Casimir bounds for V₁₂ as a 12-site fragment of the honeycomb lattice

All 12 sites are V⁴⁺ (s = 1/2). H = Σ J Sᵢ·Sⱼ over 12 bonds (model values, cm⁻¹):
J = 60 on 1–2, 2–3, 3–4, 3–6, 4–7, 5–8, 6–9, 7–8, 7–10, 9–10, 9–11, 11–12
Bound E₀, the lowest of its 4096 energies, by splitting H into solvable pieces.

Bounds are rounded outwards (lower ones down, upper ones up). Gaps, the slack and its shares come from the printed numbers.

If H is a sum of pieces, E₀ is at least the sum of their lowest eigenvalues. S(A) sums the spins on the sites A, so S(A)² = Σ s(s+1) + 2Σ Sᵢ·Sⱼ. Two such spins of sizes a and b, coupled to c (written a ⊗ b → c), have S(A)·S(B) = [c(c+1) − a(a+1) − b(b+1)]/2. Images are under the 6 symmetries generated by (4 6)(5 12)(7 9)(8 11) and (1 5)(2 8)(3 7)(6 10).

Minimizing each bond, E₀ ≥ −12×60×(1/2)×(1/2 + 1) = −540. That would need S₃·S(2,4,6) = −3×0.75 = −2.25, below its minimum −1.25.

A star is a site with some of its neighbours. A linear program shares the couplings among stars:
  60 S₂·S(1,3) ≥ −60×(1/2)×(1 + 1) = −60; likewise S₈·S(5,7) and S₁₁·S(9,12)
  60 S₃·S(4,6) ≥ −60×(1/2)×(1 + 1) = −60; likewise S₇·S(4,10) and S₉·S(6,10)
So E₀ ≥ −3×60 − 3×60 = −360.

Any state's mean energy bounds E₀ from above. A collinear state with 2, 4, 6, 8, 10, 11 down satisfies every bond and gives −12×15 = −180. In a coupled state Sᵢ acts as gᵢS(A) (projection theorem), with g = 1 at first. Joining A to B adds the energy K times the product S(A)·S(B), where K = Σ J gᵢgⱼ over the bonds between them:
  Align S(3,7) to 1: g = 1/2.
  Align S(6,10) to 1: g = 1/2.
  S₅ with S₈, 1/2 ⊗ 1/2 → 0: product (0 − 0.75 − 0.75)/2 = −0.75, K = 60, energy −45.
  S₁₁ with S₁₂, 1/2 ⊗ 1/2 → 0: product (0 − 0.75 − 0.75)/2 = −0.75, K = 60, energy −45.
  S₁ with S₂, 1/2 ⊗ 1/2 → 0: product (0 − 0.75 − 0.75)/2 = −0.75, K = 60, energy −45.
  S(6,10) with S₉, 1 ⊗ 1/2 → 1/2: product (0.75 − 2 − 0.75)/2 = −1, K = 2×60×(1/2) = 60, energy −60; g scales by (2 − 1)/0.75 = 4/3 and −1/3.
  S(3,7) with S(6,9,10), 1 ⊗ 1/2 → 1/2: product (0.75 − 2 − 0.75)/2 = −1, K = 2×60×(1/2)×(2/3) = 40, energy −40; g scales by (2 − 1)/0.75 = 4/3 and −1/3.
  S(3,6,7,9,10) with S₄, 1/2 ⊗ 1/2 → 0: product (0 − 0.75 − 0.75)/2 = −0.75, K = 2×60×(2/3) = 80, energy −60.
So E₀ ≤ −3×45 − 2×60 − 40 = −295, with S = 0.

method | certified E₀ | relative gap to −322.81
12 bonds | ≥ −540.00 | 67%
+ 18 stars | ≥ −360.00 | 12%
+ mixtures of S(A)², S(B)², S(A)·S(B) on pairs, ≤ 6 connected sites, stars or bicliques (<0.1 s) | ≥ −360.00 | 12%
SDP, ⟨O†O⟩ ≥ 0 for O linear in the spins (16 moments, <0.1 s) | ≥ −540.01 | 67%
SDP, O quadratic (286 moments, 0.2 s) | ≥ −323.19 | 0.12%
collinear | ≤ −180.00 | 44%
coupled | ≤ −295.00 | 8.6%
diagonalization (blocks ≤ 297, <0.1 s) | −322.82 to −322.81 | 0

Uncertified ⟨Sᵢ·Sⱼ⟩, averaged over images, in the ground state (coupled state in brackets): −0.687 (−0.750) on 1–2, −0.234 (0.000) on 2–3, −0.436 (−0.444) on 3–4. The last split's slack, −322.81 + 360 = 37.19, divides among its pieces by how far their means in that state (from unrounded correlations) exceed their minima:
piece | mean | minimum | share with images
60 S₃·S(4,6) | −52.33 | −60 | 62%
60 S₂·S(1,3) | −55.3 | −60 | 38%

Diagonalization finds S = 0 for the ground state. It puts other total spins, led by 1, above −294.39, so at least 28.42 cm⁻¹ higher.